Rydberg blockade on a tetrahedron with a site inserted in each edge, at detuning Δ = 2

Among 10 atoms, the blockaded pairs are 1–5, 1–6, 1–7, 2–5, 2–8, 2–9, 3–6, 3–8, 3–10, 4–7, 4–9, 4–10. No such pair may be doubly excited. In units of half the Rabi frequency, H = −Σ σˣᵢ − Δk on the allowed configurations, where k counts excited atoms and Δ = 2. Bound the lowest energy E₀.

Bounds, including those on Hψ/ψ, ⟨k⟩ and the cliques' levels, are rounded outwards (lower ones down, upper ones up). Widths come from the printed bounds.

Keeping the blockade only inside the cliques {1,5}, {2,9}, {3,8}, {4,7}, {6}, {10} enlarges the space, which can only lower the energy. Each clique is then a superatom whose drive grows as √size, with lowest level −(2 + √(4 + 4×2))/2 > −2.733 and −(2 + √(4 + 4×1))/2 > −2.415, so E₀ ≥ −4×2.733 − 2×2.415 = −15.762.

Off-diagonal elements are ≤ 0, so E₀ ≥ min Hψ/ψ for any ψ > 0 (Barta). The N(k) configurations with k excitations leave at most F(k) atoms free to be excited. Take ψ = 1.58ᵏ. Then Hψ/ψ (last column) is lowest for an excited set that leaves the most free:
k | N | such a set | its free atoms | F | −k/1.58 − 2k − 1.58F ≥
0 | 1 | {} | {1…10} | 10 | −15.8
1 | 10 | {5} | {3,4,6…10} | 7 | −13.7
2 | 33 | {5,6} | {4,7,8,9,10} | 5 | −13.17
3 | 42 | {5,6,8} | {4,7,9,10} | 4 | −14.22
4 | 20 | {5,6,7,8} | {9,10} | 2 | −13.7
5 | 6 | {5…9} | {10} | 1 | −14.75
6 | 1 | {5…10} | {} | 0 | −15.8
So this ψ gives E₀ ≥ −15.80. From above, ψ = 3ᵏ weights the rows by N×9ᵏ ≈ 1, 90, 2673, 30,618, 131,220, 354,294, 531,441. The unrounded weights give ⟨k⟩ ≥ 5.314, so E₀ ≤ −(2 + 2/3)⟨k⟩ ≤ −14.17.

Now let ψ be any function of k. Barta gives E₀ ≥ −14.61 if every ratio r(k) = ψ(k+1)/ψ(k) has F(k)r(k) ≤ 14.61 − 2k − k/r(k−1). Rounding each down:
  r(0) = 14.61/10 → 1.461
  r(1) = (14.61 − 2 − 1/1.461)/7 → 1.703
  r(2) = (14.61 − 4 − 2/1.703)/5 → 1.887
  r(3) = (14.61 − 6 − 3/1.887)/4 → 1.755
  r(4) = (14.61 − 8 − 4/1.755)/2 → 2.165
  r(5) = (14.61 − 10 − 5/2.165)/1 → 2.3
and finally 14.61 − 12 − 6/2.3 ≈ 0.0013 ≥ 0. This is a tridiagonal eigenproblem with squared off-diagonals (k+1)F(k) = 10, 14, 15, 16, 10, 6. Rayleigh's upper bound replaces F(k) by its mean (k+1)N(k+1)/N(k), giving 10, 2²×33/10 ≈ 13.2, 3²×42/33 ≈ 11.5, 4²×20/42 ≈ 7.62, 5²×6/20 ≈ 7.50, 6²×1/6 ≈ 6.00.

Or each excited atom brings its own factor:
atoms | neighbours | factor | true occupation ≈
5…10 | 5: {1,2} | 2.09 | 0.85
1, 2, 3, 4 | 1: {5,6,7} | 0.58 | 0.0001
Of the 113 configurations, none is worse than the first of these three:
  {1,2,3,4} excited, none free: −8 − 4/0.58 ≥ −14.897
  {5…10} excited, none free: −12 − 6/2.09 ≥ −14.871
  none excited, all free: −4×0.58 − 6×2.09 ≥ −14.860
So E₀ ≥ −14.897, against −15.80 with one factor.

Barta's and Rayleigh's bounds, each optimized separately, with parameters counted after symmetry and widths relative to the 2.48776 that driving provably gains below −12:
  ψ(k), from the two tridiagonal eigenvalues (6 parameters): [−14.6092, −14.1990], 16%
  a factor per excited atom (2 parameters): [−14.8705, −14.4877], 15%
  × a function of k (7 parameters): [−14.5168, −14.4877], 1.2%
  × a factor per free atom (9 parameters): [−14.48864, −14.48776], 0.035%
  × second-neighbour pair factors (10 parameters): [−14.48803, −14.48776], 0.011%
  eigenvector (all 113 configurations): [−14.48777, −14.48776]

Eigenvectors also give E₀ ≥ −13.2269 at Δ = 1.75 and −15.7827 at 2.25. By concavity in Δ, the ground state's ⟨k⟩ lies between 4(14.48776 − 13.2269) = 5.04344 and 4(15.7827 − 14.48776) = 5.17976. So a measurement finds the one maximum independent set with probability ≥ ⟨k⟩ − 5 ≥ 0.04344 (numerically 0.39).